A one-dimensional cluster ABCD with contact forces

The real line holds one particle A of mass 5, one particle B of mass 1, one particle C of mass 2 and one particle D of mass 1. H = Σpᵢ²/2mᵢ + Σgᵢⱼδ(xᵢ − xⱼ) over six pairs (ħ = 1), where g(AB) = −2, g(AC) = −1, g(AD) = −2, g(BC) = 2, g(BD) = −2 and g(CD) = −1. Is ABCD stable, and where is the bottom E of its spectrum?

Decimal bounds, including those on the margin of stability, are rounded outwards (lower ones down, upper ones up). Percentages come from the printed bounds.

A pair of reduced mass μ has the cusp exp(−κ|x|), with κ = −μg: κ(AB) = 2 × 5/6 = 5/3, κ(AC) = 1 × 10/7 = 10/7, κ(AD) = 2 × 5/6 = 5/3, κ(BC) = −2 × 2/3 = −4/3, κ(BD) = 2 × 1/2 = 1 and κ(CD) = 1 × 2/3 = 2/3. So AB is bound at −½ × 5/3 × 2 = −5/3, AC is bound at −½ × 10/7 × 1 = −5/7, AD is bound at −½ × 5/3 × 2 = −5/3, BD is bound at −½ × 1 × 2 = −1 and CD is bound at −½ × 2/3 × 1 = −1/3.

Hall–Post: the internal kinetic energy is the sum of the pairs' relative ones with weights (mᵢ + mⱼ)/9, and each weight divides that pair's energy. Dropping the BC repulsion leaves E ≥ −(5/3)/(2/3) − (5/7)/(7/9) − (5/3)/(2/3) − 1/(2/9) − (1/3)/(1/3) = −1119/98 ≥ −11.4184.

Barta: E is at least the least Hψ/ψ of any positive ψ. The product ψ of the six cusps cancels every δ, and decays in each gap at the rate a = Σκ of the pairs spanning it. With vᵢ = −∂ᵢ ln ψ/mᵢ, the twelve orderings up to reflection have
ordering | a | v | Hψ/ψ = −Σ½mv² | probability
ABCD | 100/21, 58/21, 10/3 | −20/21, 2, −2/7, 10/3 | −208/21 | 0.0165
ABDC | 100/21, 58/21, 16/21 | −20/21, 2, 2, 8/21 | −404/63 | 0.0723
ACBD | 100/21, 8/3, 10/3 | −20/21, 22/21, −2/3, 10/3 | −64/7 | 0.0171
ACDB | 100/21, 8/3, 4/3 | −20/21, 22/21, 4/3, 4/3 | −36/7 | 0.0428
ADBC | 100/21, 100/21, 16/21 | −20/21, 0, 4, 8/21 | −656/63 | 0.0419
ADCB | 100/21, 100/21, 4/3 | −20/21, 0, 12/7, 4/3 | −128/21 | 0.0240
BACD | 4/3, 58/21, 10/3 | −4/3, −2/7, −2/7, 10/3 | −424/63 | 0.0590
BADC | 4/3, 58/21, 16/21 | −4/3, −2/7, 2, 8/21 | −68/21 | 0.2581
BCAD | 4/3, 100/21, 10/3 | −4/3, −12/7, 2/7, 10/3 | −604/63 | 0.0342
BDAC | 4/3, 8/3, 16/21 | −4/3, −4/3, 8/21, 8/21 | −16/7 | 0.2673
CABD | 16/21, 8/3, 10/3 | −8/21, −8/21, −2/3, 10/3 | −44/7 | 0.1069
CBAD | 16/21, 100/21, 10/3 | −8/21, −4, 2/7, 10/3 | −292/21 | 0.0599
The least value, in CBAD, proves E ≥ −292/21 ≥ −13.9048. The probabilities go as 1/Πa, and averaging with their unrounded values gives E ≤ −5.2626.

The v need not be a gradient. Squaring ∂ᵢ + mᵢvᵢ proves E ≥ −max Σ½mv² whenever the separation speeds of two neighbours, before and after their exchange, add up to at least −2g: 4 for AB, 2 for AC, 4 for AD, −4 for BC, 4 for BD and 2 for CD. The optimum rounds to this, with v reversed and negated in mirror images.
ordering | v | Σ½mv²
ABCD | −0.59, 1.66, −0.7, 2.71 | 6.4101
ABDC | −0.99, 0.57, 2.39, 0.98 | 6.42915
ACBD | −0.83, 1.07, −0.57, 2.61 | 6.43565
ACDB | −1, 0.68, 1.4, 2.22 | 6.4066
ADBC | −0.8, 0.81, 2.99, 0.12 | 6.4125
ADCB | −1.01, 0.58, 1.86, 0.73 | 6.4445
BACD | −1.93, −0.18, −0.08, 2.99 | 6.4199
BADC | −2.66, −0.22, 1.98, 0.91 | 6.4471
BCAD | −0.26, −1.69, 0.21, 2.62 | 6.43235
BDAC | −2.92, −1.29, 0.51, 0.83 | 6.4344
CABD | −0.63, −0.53, 0.79, 3.16 | 6.404
CBAD | −0.05, −2.62, 0.06, 2.45 | 6.44495
In CBAD, for instance, CB has −2.57 − 1.43 = −4 with BCAD, BA has 2.68 + 1.32 = 4 with CABD and AD has 2.39 + 1.61 = 4 with CBDA. Hence E ≥ −6.4471.

For an upper bound, let the rate in a gap depend freely on the two groups that it separates: a = 4.5 for A–BCD, 2.2 for B–ACD, 1.1 for C–ABD, 3 for D–ABC, 3.2 for AB–CD, 3.4 for AC–BD and 4.1 for AD–BC.
ordering | probability, rounded to sum to 1 | v | Σ½mv² | contacts Σga
ABCD | 0.0326 | −0.9, 1.3, 0.1, 3 | 7.380 | −9 + 6.4 − 3 = −5.6
ABDC | 0.0890 | −0.9, 1.3, 2.1, 0.55 | 5.378 | −9 − 6.4 − 1.1 = −16.5
ACBD | 0.0307 | −0.9, 0.55, 0.4, 3 | 6.908 | −4.5 + 6.8 − 6 = −3.7
ACDB | 0.0419 | −0.9, 0.55, 1.2, 2.2 | 5.468 | −4.5 − 3.4 − 4.4 = −12.3
ADBC | 0.0694 | −0.9, 0.4, 3, 0.55 | 6.908 | −9 − 8.2 + 2.2 = −15
ADCB | 0.0347 | −0.9, 0.4, 0.95, 2.2 | 5.428 | −9 − 4.1 + 4.4 = −8.7
BACD | 0.0667 | −2.2, −0.2, 0.1, 3 | 7.030 | −4.4 − 3.2 − 3 = −10.6
BADC | 0.1820 | −2.2, −0.2, 2.1, 0.55 | 5.028 | −4.4 − 6.4 − 1.1 = −11.9
BCAD | 0.0521 | −2.2, −0.95, 0.22, 3 | 7.944 | 4.4 − 4.1 − 6 = −5.7
BDAC | 0.1712 | −2.2, −1.2, 0.46, 0.55 | 3.972 | −4.4 − 6.8 − 1.1 = −12.3
CABD | 0.1256 | −0.55, −0.46, 0.4, 3 | 5.412 | −1.1 − 6.8 − 6 = −13.9
CBAD | 0.1041 | −0.55, −3, 0.22, 3 | 9.424 | 2.2 − 8.2 − 6 = −12
The unrounded entries give E ≤ −5.9268, and sums of 3, 8 and 24 such functions give −6.0070, −6.0609 and −6.0790 (1.2 s).

Against E ≤ −6.0790, relative gaps are 88% for Hall–Post, 129% for Barta and 5.8% for the unrounded v, whose bound is −6.4286 (30 ms). Dropping the BC repulsion lowers that to −7.765. Uncertified, the optimum's multipliers (and the trial state) give probability 0.134 (0.168) to BADC, 0.120 (0.152) to BDAC and 0.111 (0.126) to CABD, the trial state's three likeliest orderings, while ⟨δ⟩ is 1.90 (1.94) for AB, 1.14 (1.09) for AC, 2.13 (2.11) for AD, 0.22 (0.47) for BC, 1.51 (1.50) for BD and 1.06 (0.88) for CD.

The same bound on the fragments gives thresholds of at least −5.7988 for C + ABD, at least −3.4626 for B + ACD, −2 for AB + CD, at least −1.8569 for D + ABC, −12/7 for AC + BD, −5/3 for AD + BC and at least −1.2415 for A + BCD. So ABCD is stable, by at least 0.2802, or about 4.6% of |E|.